Intermediate Hamiltonians for an exponential wall

In the continuum in three dimensions, H = −∇² + V(r) (ħ = 1, mass ½), with V(r) = 0.25e^r. Bound the lowest level E with ℓ = 0 and with ℓ = 1, by splitting off a solvable harmonic Hamiltonian H₀ and projecting the rest on N functions. Errors, in brackets, are relative to the kinetic energy.

Bounds are rounded outwards (lower ones down, upper ones up). Errors come from the printed numbers.

Write H = H₀ + W with W > 0. By Cauchy–Schwarz, W ≥ Σ|i⟩(B⁻¹)ᵢⱼ⟨j| for any N functions, where Bᵢⱼ = ⟨i|1/W|j⟩. Bazley takes H₀'s lowest eigenstates, so the levels are bounded below by those of an N×N matrix, but capped at the first level of H₀ that is left out. Ritz's upper bound uses ⟨i|W|j⟩ in place of B⁻¹. Integrals and eigenvalues are enclosed in interval arithmetic, and errors are measured from the middle of a validated node count's interval. The tables give that matrix's lowest eigenvalue, the cap, and the resulting bounds.

For ℓ = 0, 2.19417345 < E < 2.19417346, with a kinetic energy near 1.02, and the next level is between 5.140401 and 5.140402, with a kinetic energy near 2.86. The base potential 0.25 + 0.36r² leaves W = −0.25 − 0.36r² + 0.25e^r. H₀'s levels begin 2.05, 4.45 and 6.85, and its first two reduced radial functions are r e^(−3r²/10) and (1 − 2r²/5)r e^(−3r²/10). In the first, ⟨1/W⟩ ≈ 12.17486, whose inverse 0.0821365 replaces ⟨W⟩ ≈ 0.171381. For N = 2, with normalized functions, B ≈ [[12.17486, 4.294544], [4.294544, 5.674932]] and B⁻¹ ≈ [[0.112046, −0.0847913], [−0.0847913, 0.240380]].
N | matrix's lowest | cap | lower | Ritz | lower, next level
1 | 2.1321 | 4.45 | 2.132 (6.1%) | 2.222 (2.7%) | 4.45 (24%)
2 | 2.1592 | 6.85 | 2.159 (3.4%) | 2.1971 (0.29%) | 4.69 (16%)
3 | 2.191595 | 9.25 | 2.1915 (0.26%) | 2.19483 (0.064%) | 5.077 (2.2%)
4 | 2.19179 | 11.65 | 2.1917 (0.24%) | 2.194212 (0.0038%) | 5.107 (1.2%)
6 | 2.193666 | 16.45 | 2.19366 (0.050%) | 2.1941823 (0.00087%) | 5.1368 (0.13%)

Lowering the base to 0.36r² − 3.4 makes W more nearly constant, but lowers the caps. In its lowest state, ⟨1/W⟩ ≈ 0.263236, whose inverse 3.79887 replaces ⟨W⟩ ≈ 3.82138. For N = 2, with normalized functions, B ≈ [[0.2632362, 0.01373190], [0.01373190, 0.2259910]] and B⁻¹ ≈ [[3.810949, −0.2315649], [−0.2315649, 4.439026]].
N | matrix's lowest | cap | lower | Ritz | lower, next level
1 | 2.19887 | 0.8 | 0.80 (137%) | 2.222 (2.7%) | 0.80 (152%)
2 | 2.193343 | 3.2 | 2.19334 (0.082%) | 2.1971 (0.29%) | 3.20 (68%)
3 | 2.193916 | 5.6 | 2.19391 (0.026%) | 2.19483 (0.064%) | 5.1375 (0.10%)
4 | 2.1941103 | 8 | 2.194110 (0.0062%) | 2.194212 (0.0038%) | 5.1376 (0.098%)
6 | 2.19416195 | 12.8 | 2.194161 (0.0012%) | 2.1941823 (0.00087%) | 5.14027 (0.0046%)
The cap sets the lower bound on E at N = 1.
The lowered base gives the better lower bound on E at N = 2, 3, 4 and 6.

For ℓ = 1, 3.5433761 < E < 3.5433762, with a kinetic energy near 1.81, and the next level is between 6.780800 and 6.780801, with a kinetic energy near 3.92. With the base 0.25 + 0.36r², H₀'s levels begin 3.25, 5.65 and 8.05, and its first two reduced radial functions are r²e^(−3r²/10) and (1 − 6r²/25)r²e^(−3r²/10). In the first, ⟨1/W⟩ ≈ 8.66838, whose inverse 0.115362 replaces ⟨W⟩ ≈ 0.405065. For N = 2, with normalized functions, B ≈ [[8.66838, 5.21976], [5.21976, 5.57653]] and B⁻¹ ≈ [[0.264371, −0.247457], [−0.247457, 0.410949]].
N | matrix's lowest | cap | lower | Ritz | lower, next level
1 | 3.365 | 5.65 | 3.36 (10%) | 3.66 (6.4%) | 5.65 (29%)
2 | 3.4905 | 8.05 | 3.490 (2.9%) | 3.5463 (0.16%) | 6.08 (18%)
3 | 3.53501 | 10.45 | 3.5350 (0.46%) | 3.5458 (0.13%) | 6.716 (1.7%)
4 | 3.542486 | 12.85 | 3.54248 (0.050%) | 3.54355 (0.0096%) | 6.716 (1.7%)
6 | 3.543216 | 17.65 | 3.54321 (0.0092%) | 3.543398 (0.0012%) | 6.7790 (0.046%)

Lowering the base to 0.36r² − 3.4 makes W more nearly constant, but lowers the caps. In its lowest state, ⟨1/W⟩ ≈ 0.2520242, whose inverse 3.96787 replaces ⟨W⟩ ≈ 4.05506. For N = 2, with normalized functions, B ≈ [[0.2520242, 0.02710148], [0.02710148, 0.2031643]] and B⁻¹ ≈ [[4.02562, −0.537005], [−0.537005, 4.99376]].
N | matrix's lowest | cap | lower | Ritz | lower, next level
1 | 3.5679 | 2 | 2.00 (85%) | 3.66 (6.4%) | 2.00 (122%)
2 | 3.54207 | 4.4 | 3.5420 (0.076%) | 3.5463 (0.16%) | 4.40 (61%)
3 | 3.542400 | 6.8 | 3.54240 (0.054%) | 3.5458 (0.13%) | 6.7769 (0.10%)
4 | 3.5433124 | 9.2 | 3.543312 (0.0035%) | 3.54355 (0.0096%) | 6.7770 (0.097%)
6 | 3.5433603 | 14 | 3.543360 (0.00089%) | 3.543398 (0.0012%) | 6.78063 (0.0043%)
The cap sets the lower bound on E at N = 1.
The lowered base gives the better lower bound on E at N = 2, 3, 4 and 6.